Do 6dπ and 6hσ cross in SH¹⁶⁺?

An electron in ℝ³ has H = −½Δ − 16/r_A − 1/r_B in atomic units, with A and B fixed R apart. In ξ = (r_A+r_B)/R and η = (r_B−r_A)/R, the level 6dπ has axial angular momentum m = 1, 3 nodes in ξ and one node in η, and 6hσ has m = 0, no node in ξ and 5 nodes in η (the names are those of the united atom). Are their energies E(R) ever equal?

Bounds are rounded outwards (lower ones down, upper ones up). The column "apart by at least" and the percentage come from the printed bounds.

6dπ starts from charge 17's 6d as −289/72 − 0.2039R². 5pπ and 6dπ never cross, so at large R they end at −128/25 (n = 5 on A) and −32/9 (n = 6 on A), 6dπ with parabolic numbers n₁ = 3, n₂ = 1. There it is about −32/9 − 1/R + 9/(8R²).
6hσ starts from charge 17's 6h as −289/72 − 0.03327R². The levels 1sσ, 2pσ, … differ only in η nodes and never cross. At large R the first 5 go to A's n = 1 to 5, so 6hσ ends at −32/9 on A, with n = 6 and parabolic numbers n₁ = 0, n₂ = 5. There it is about −32/9 − 1/R − 45/(16R²).
These series put 6dπ lower at small R and 6hσ lower at large R.

With E = −2p²/R², 2r_Ar_B(H−E) is the sum of X = −∂(ξ²−1)∂ + m²/(ξ²−1) + p²(ξ²−1) − 17Rξ on ξ > 1 and Y = −∂(1−η²)∂ + m²/(1−η²) + p²(1−η²) − 15Rη on |η| < 1. 6dπ pairs X's fourth eigenvalue α with Y's second β, and 6hσ the lowest with the sixth. As α + β grows with p and vanishes at the level, a level is above a trial energy exactly when its α + β > 0 there. On Laguerre and Legendre series, X and Y are diagonal plus a sum of squares. Dropping the squares beyond a cut gives exact floors under α and β, and zeroing the coefficients beyond it gives ceilings.
At R = 0.25 and p = 0.3543, 6dπ has α ≤ −6.199 and β ≤ 6.193, so α + β ≤ −0.006; 6hσ has α ≥ −30.115 and β ≥ 30.122, so α + β ≥ 0.007. So 6dπ < −2(0.3543/0.25)² < 6hσ.
At R = 0.4 and p = 0.5668, 6dπ has α ≥ −6.36 and β ≥ 6.37, so α + β ≥ 0.01; 6hσ has α ≤ −30.34 and β ≤ 30.32, so α + β ≤ −0.02. So 6hσ < −2(0.5668/0.4)² < 6dπ.
Hence they cross between 0.25 and 0.4. At 0.4, cuts at N Laguerre and L Legendre terms give:
N | L | 6hσ | 6dπ | apart by at least | time
6 | 7 | [−4.06, −4.01] | [−5.78, −4.01] | overlap | 10 ms
7 | 7 | [−4.06, −4.01] | [−5.59, −4.01] | overlap | 10 ms
8 | 7 | [−4.06, −4.01] | [−5.19, −4.01] | overlap | 10 ms
10 | 7 | [−4.06, −4.01] | [−4.58, −4.01] | overlap | 10 ms
12 | 7 | [−4.06, −4.01] | [−4.12, −4.01] | overlap | 20 ms
15 | 9 | [−4.01930, −4.01927] | [−4.01117, −4.01116] | 0.0081 | 10 ms

Bisecting [0.25, 0.4], with cuts that enclose each level to 1/30 of their difference before rounding:
R | 6dπ | 6hσ | lower | N, L (each the larger of the two levels')
0.3 | [−4.01761, −4.01760] | [−4.01691, −4.01690] | 6dπ | 17, 9
0.35 | [−4.0151, −4.0150] | [−4.0181, −4.0180] | 6hσ | 15, 9
0.32 | [−4.01677, −4.01676] | [−4.01733, −4.01732] | 6hσ | 16, 9
0.31 | [−4.01722, −4.01721] | [−4.01712, −4.01711] | 6dπ | 16, 9
0.315 | [−4.01700, −4.01699] | [−4.01722, −4.01721] | 6hσ | 16, 9
0.312 | [−4.017127, −4.017126] | [−4.017153, −4.017152] | 6hσ | 16, 10
0.311 | [−4.017171, −4.017169] | [−4.017132, −4.017131] | 6dπ | 16, 10
A crossing lies in [0.311, 0.312], a range of 0.32%. The product RE falls as R grows, by the virial theorem, so the energy there is between 0.312×(−4.0172)/0.311 ≥ −4.031 and 0.311×(−4.0171)/0.312 ≤ −4.004, using long cuts for 6dπ's floor at 0.312 and its ceiling at 0.311.

There, uncertified, 6dπ has kinetic energy 4.004, ⟨ξ⟩ = 6.10 and ⟨η⟩ = −0.03 in its eigenfunctions of X and Y, and 6hσ has 4.024, 12.4 and −0.04, so the slopes differ by 0.020/0.311 ≈ 0.064.

Since RE falls, on a stretch [x, y] the difference 6dπ − 6hσ is at least (y × 6dπ's floor at y − x × 6hσ's ceiling at x)/y:
on [0.788, 0.8], (0.788×4.035 − 0.8×3.958)/0.8 ≥ 0.0164;
on [0.777, 0.788], (0.777×4.034 − 0.788×3.96)/0.788 ≥ 0.0176;
on [0.766, 0.777], (0.766×4.034 − 0.777×3.961)/0.777 ≥ 0.0158;
on [0.756, 0.766], (0.756×4.033 − 0.766×3.963)/0.766 ≥ 0.0173;
on [0.746, 0.756], (0.746×4.033 − 0.756×3.964)/0.756 ≥ 0.0156;
on [0.7361, 0.746], (0.7361×4.032 − 0.746×3.966)/0.746 ≥ 0.0124;
on [0.7266, 0.7361], (0.7266×4.032 − 0.7361×3.967)/0.7361 ≥ 0.0129;
on [0.4, 0.40042], (0.4×4.0192 − 0.40042×4.0112)/0.40042 ≥ 0.00378.
With 135 more such stretches, not shown, that excludes a crossing from 0.4 to 0.8.